Nine particles with a Gaussian well: the lowest level of each permutation symmetry

Nine particles of equal mass move in the three-dimensional continuum at zero total momentum, with H = Σpᵢ²/2m + Σv(rᵢⱼ) over 36 pairs and v(r) = −8 exp(−r²). Units are ħ = m = 1. Functions of their positions are sorted by Young diagrams, from the symmetric [9] to the antisymmetric [1,1,1,1,1,1,1,1,1]. Bound the bottom E of the spectrum for each diagram with at most four rows. Which orderings follow?

Bounds and ranges are rounded outwards (lower ends down, upper ends up). Gaps come from the printed numbers.

Pairs. At zero total momentum H is the sum over pairs of ap² + v with a = 2/9 (Hall–Post), so an even pair is above that operator's lowest even level, and an odd pair above its lowest odd one (0 if there is none). These are at least −4.433 and −2.386. On average, even pairs outnumber odd ones by the diagram's content, Σ(column − row).
Stars. H is also half the sum, over each choice of a central particle, of the others moving independently around it in ap² + v with a = 1/8 (Lévy-Leblond). They must fill its levels as if each column of the diagram were one kind of fermion. Let Fₙ be the sum of the lowest n states; labels such as 1p count the levels within a partial wave. A column of length n then contributes [(9 − n)Fₙ + nFₙ₋₁]/2. The lowest states are at or above −5.242 (1s) and −3.578 (1p ×3).
diagram | content | even, odd pairs | pairs: E ≥
[9] | 36 | 36, 0 | −159.6
[8,1] | 27 | 31.5, 4.5 | −150.4
[7,2] | 20 | 28, 8 | −143.3
[7,1,1] | 18 | 27, 9 | −141.2
[6,3] | 15 | 25.5, 10.5 | −138.1
[6,2,1] | 12 | 24, 12 | −135.1
[6,1,1,1] | 9 | 22.5, 13.5 | −132.0
[5,4] | 12 | 24, 12 | −135.1
[5,3,1] | 8 | 22, 14 | −131.0
[5,2,2] | 6 | 21, 15 | −128.9
[5,2,1,1] | 4 | 20, 16 | −126.9
[4,4,1] | 6 | 21, 15 | −128.9
[4,3,2] | 3 | 19.5, 16.5 | −125.9
[4,3,1,1] | 1 | 18.5, 17.5 | −123.8
[4,2,2,1] | −1 | 17.5, 18.5 | −121.8
[3,3,3] | 0 | 18, 18 | −122.8
[3,3,2,1] | −3 | 16.5, 19.5 | −119.7
[3,2,2,2] | −6 | 15, 21 | −116.7
Stars beat pairs for none of these; for [3,2,2,2] they give 5 F₄ + 4 F₃ + 4 F₁ ≥ −150.5.

Upper bounds come from one determinant for each column, a product that has exactly that symmetry because the columns fill nested sets of oscillator orbitals, the lowest being exp(−r²/2s), filled in the order x, y, z, xx, xy, xz, yy, …. With Q quanta, their internal kinetic energy is (Q + 12)/2s, and their potential energy is a sum of Talmi integrals Iₖ, the means of v in the densities r²ᵏ exp(−r²/2s). As v is concave in r², any tangent α + λr² lies above it, and that solvable problem bounds E from the same side (envelope theory). The gap to the best lower bound is relative to the size of the lower bound.
diagram | Q | ⟨V⟩ | s | E ≤ | envelope: E ≤ | gap
[9] | 0 | 36I₀ | 0.106 | −159.2 | −153.4 | 0.25%
[8,1] | 1 | (63/2)I₀ + (9/2)I₁ | 0.108 | −149.8 | −143.1 | 0.40%
[7,2] | 2 | (111/4)I₀ + (15/2)I₁ + (3/4)I₂ | 0.111 | −140.5 | −132.9 | 2.0%
[7,1,1] | 2 | 27I₀ + 9I₁ | 0.111 | −140.4 | −132.9 | 0.57%
[6,3] | 3 | (99/4)I₀ + 9I₁ + (9/4)I₂ | 0.113 | −131.5 | −122.9 | 4.8%
[6,2,1] | 3 | (47/2)I₀ + (23/2)I₁ + I₂ | 0.113 | −131.3 | −122.9 | 2.8%
[6,1,1,1] | 3 | (45/2)I₀ + (27/2)I₁ | 0.113 | −131.1 | −122.9 | 0.68%
[5,4] | 4 | (45/2)I₀ + 9I₁ + (9/2)I₂ | 0.116 | −122.7 | −113.0 | 9.2%
[5,3,1] | 4 | (83/4)I₀ + (25/2)I₁ + (11/4)I₂ | 0.116 | −122.3 | −113.0 | 6.6%
[5,2,2] | 4 | 20I₀ + 14I₁ + 2I₂ | 0.115 | −122.2 | −113.0 | 5.2%
[5,2,1,1] | 4 | (77/4)I₀ + (31/2)I₁ + (5/4)I₂ | 0.115 | −122.0 | −113.0 | 3.9%
[4,4,1] | 5 | (75/4)I₀ + 12I₁ + (21/4)I₂ | 0.118 | −113.6 | −103.3 | 12%
[4,3,2] | 5 | (35/2)I₀ + (29/2)I₁ + 4I₂ | 0.118 | −113.3 | −103.3 | 10%
[4,3,1,1] | 5 | (67/4)I₀ + 16I₁ + (13/4)I₂ | 0.118 | −113.2 | −103.3 | 8.6%
[4,2,2,1] | 5 | 16I₀ + (35/2)I₁ + (5/2)I₂ | 0.118 | −113.0 | −103.3 | 7.2%
[3,3,3] | 6 | 15I₀ + 15I₁ + 6I₂ | 0.121 | −104.6 | −93.8 | 15%
[3,3,2,1] | 6 | (55/4)I₀ + (35/2)I₁ + (19/4)I₂ | 0.12 | −104.3 | −93.8 | 13%
[3,2,2,2] | 6 | (51/4)I₀ + (39/2)I₁ + (15/4)I₂ | 0.12 | −104.1 | −93.8 | 11%

What follows. The bounds order 103 of the 153 pairs of diagrams, through chains of these steps: [9] is below [8,1]; [8,1] is below [7,2] and [7,1,1]; [7,2] and [7,1,1] are below [6,3], [6,2,1], [6,1,1,1] and [5,4]; [6,3], [6,2,1] and [6,1,1,1] are below [5,3,1], [5,2,2], [5,2,1,1], [4,4,1], [4,3,2], [4,3,1,1] and [3,3,3]; [5,4], [5,3,1], [5,2,2] and [5,2,1,1] are below [4,2,2,1], [3,3,2,1] and [3,2,2,2]. Among them are [7,1,1] < [6,3], [7,1,1] < [5,4] and [6,1,1,1] < [5,3,1], where neither diagram comes from the other by moving boxes downwards. The step from [9] to [8,1] costs between 8.8 and 9.8.